Casimir bounds for a Heisenberg magnet on an infinite decorated chain of three sites per cell

Site i has spin sᵢ and spin vector Sᵢ (ħ = 1). H is the sum of h over all shifts of the site numbers by multiples of 3. Enclose the ground-state energy per cell, e₀, for
  (a) h = S₁·S₂ + 3S₁·S₃ + 2S₁·S₅ + S₂·S₄, with all spins 1/2
  (b) h = 2S₁·S₂ + 2S₁·S₃ + S₁·S₅ + S₂·S₄, with all spins 1/2
  (c) h = S₁·S₂ + S₁·S₃ + 5S₁·S₅ + S₂·S₄, with all spins 1/2
  (d) h = 3S₁·S₂ + 2S₁·S₃ + 3S₁·S₅ + 2S₂·S₄, with spin 1/2 on sites 1 and 3; 1 on site 2

Bounds are rounded outwards (lower ones down, upper ones up). Percentages come from the rounded numbers as printed.

(a) Giving each term its own lowest eigenvalue, e₀ ≥ −21/4. Larger blocks can do better, and the addition of angular momenta solves some of them. Translates of a term count as the same term.

If the spins of two groups of sites add up to p ≥ q, the scalar product of their spin vectors is at least −q(p + 1). Allowing stars (a site with some of its neighbours), write h as the sum of the left sides in
  S₁·S₃ ≥ −(1/2)·(3/2) = −3/4
  S₁·(S₃ + S₅) ≥ −(1/2)·2 = −1
  S₄·(S₂ + S₅ + S₆ + S₈) ≥ −(1/2)·3 = −3/2
The shared terms add up: 1 + 1 + 1 = 3 for S₁·S₃; 1 + 1 = 2 for S₁·S₅. So e₀ ≥ −13/4 = −3.25. Allowing bipartite blocks (two groups with every bond between them) gains nothing.

For an upper bound, take the state, repeated every three sites, with
  S₃ + S₅ (spin 1) and S₁ coupled to spin 1/2 up, with scalar product −1 and ⟨S₁ᶻ⟩ = −1/6, ⟨S₃ᶻ⟩ = ⟨S₅ᶻ⟩ = 1/3
In a group of sites at its largest spin p, Sᵢ acts as sᵢ/p times the group's spin, and an inner bond gives sᵢsⱼ. The moments follow from a rule: if spins p and q are coupled to total spin S with Sᶻ = S, the first has the mean z component [S(S+1) + p(p+1) − q(q+1)]/(2S + 2). A bond between separate factors of the state gives ⟨Sᵢᶻ⟩⟨Sⱼᶻ⟩. This gives ⟨h⟩ = (−1/6)·(1/3) + 3·(−1/2) + 2·(−1/2) + (1/3)·(−1/6) = −47/18 ≤ −2.6111.

Hence −3.25 ≤ e₀ ≤ −2.6111, a gap of 24% of the trial energy's depth below the spectrum's mean (at 0). A ring of 12 sites gives −2.836 (uncertified).

(b) Term by term, e₀ ≥ −9/2.

Allowing stars, write h as the sum of the left sides in
  S₁·(S₂ + S₃) ≥ −1
  S₄·(S₂ + S₅ + S₆ + S₈) ≥ −3/2
Here 1 + 1 = 2 for S₁·S₂, S₁·S₃. So e₀ ≥ −5/2 = −2.5. Allowing bipartite blocks gains nothing.

For an upper bound, take the state, repeated every three sites, with
  S₂ + S₃ (spin 1) and S₁ coupled to spin 1/2 up, with scalar product −1 and ⟨S₁ᶻ⟩ = −1/6, ⟨S₂ᶻ⟩ = ⟨S₃ᶻ⟩ = 1/3
This gives ⟨h⟩ = 2·(−1/2) + 2·(−1/2) + (−1/6)·(1/3) + (1/3)·(−1/6) = −19/9 ≤ −2.1111.

Hence −2.5 ≤ e₀ ≤ −2.1111, a gap of 18% of the trial energy's depth below the spectrum's mean (at 0). A ring of 12 sites gives −2.294.

(c) Term by term, e₀ ≥ −6.

Allowing stars, write h as the sum of the left sides in
  4S₁·S₅ ≥ −4·(1/2)·(3/2) = −3
  S₄·(S₂ + S₅ + S₆ + S₈) ≥ −3/2
Here 4 + 1 = 5 for S₁·S₅. So e₀ ≥ −9/2 = −4.5. Allowing bipartite blocks gains nothing.

For an upper bound, take the state, repeated every three sites, with
  the singlet S₁·S₅ = −3/4
  S₃ᶻ = 1/2
This gives ⟨h⟩ = 5·(−3/4) = −15/4 = −3.75.

Hence −4.5 ≤ e₀ ≤ −3.75, a gap of 20% of the trial energy's depth below the spectrum's mean (at 0). A ring of 12 sites gives −3.868.

(d) Term by term, e₀ ≥ −19/2.

Allowing stars, write h as the sum of the left sides in
  S₁·(S₂ + S₅) ≥ −3/2
  2S₄·(S₂ + S₅ + S₆ + S₈) ≥ −2·(1/2)·(9/2) = −9/2
Here 1 + 2 = 3 for S₁·S₂, S₁·S₅. So e₀ ≥ −6. Allowing bipartite blocks gains nothing.

For an upper bound, take the state, repeated every six sites, with
  S₅ + S₆ + S₈ (spin 5/2) and S₄ + S₇ (spin 1) coupled to spin 3/2 up, with scalar product −7/2 and ⟨S₄ᶻ⟩ = ⟨S₇ᶻ⟩ = −3/10, ⟨S₅ᶻ⟩ = ⟨S₈ᶻ⟩ = 21/25, ⟨S₆ᶻ⟩ = 21/50
  S₃ᶻ = 1/2
Two cells give e₀ ≤ [3·(−7/10) + 2·(−3/10)·(1/2) + 3·(−3/10)·(21/25) + 2·(21/25)·(−3/10) + 3·(−7/10) + 2·(−7/20) + 3·(−7/10) + 2·(−7/10)]/2 = −4.98.

Hence −6 ≤ e₀ ≤ −4.98, a gap of 20% of the trial energy's depth below the spectrum's mean (at 0). A ring of 9 sites gives −5.795.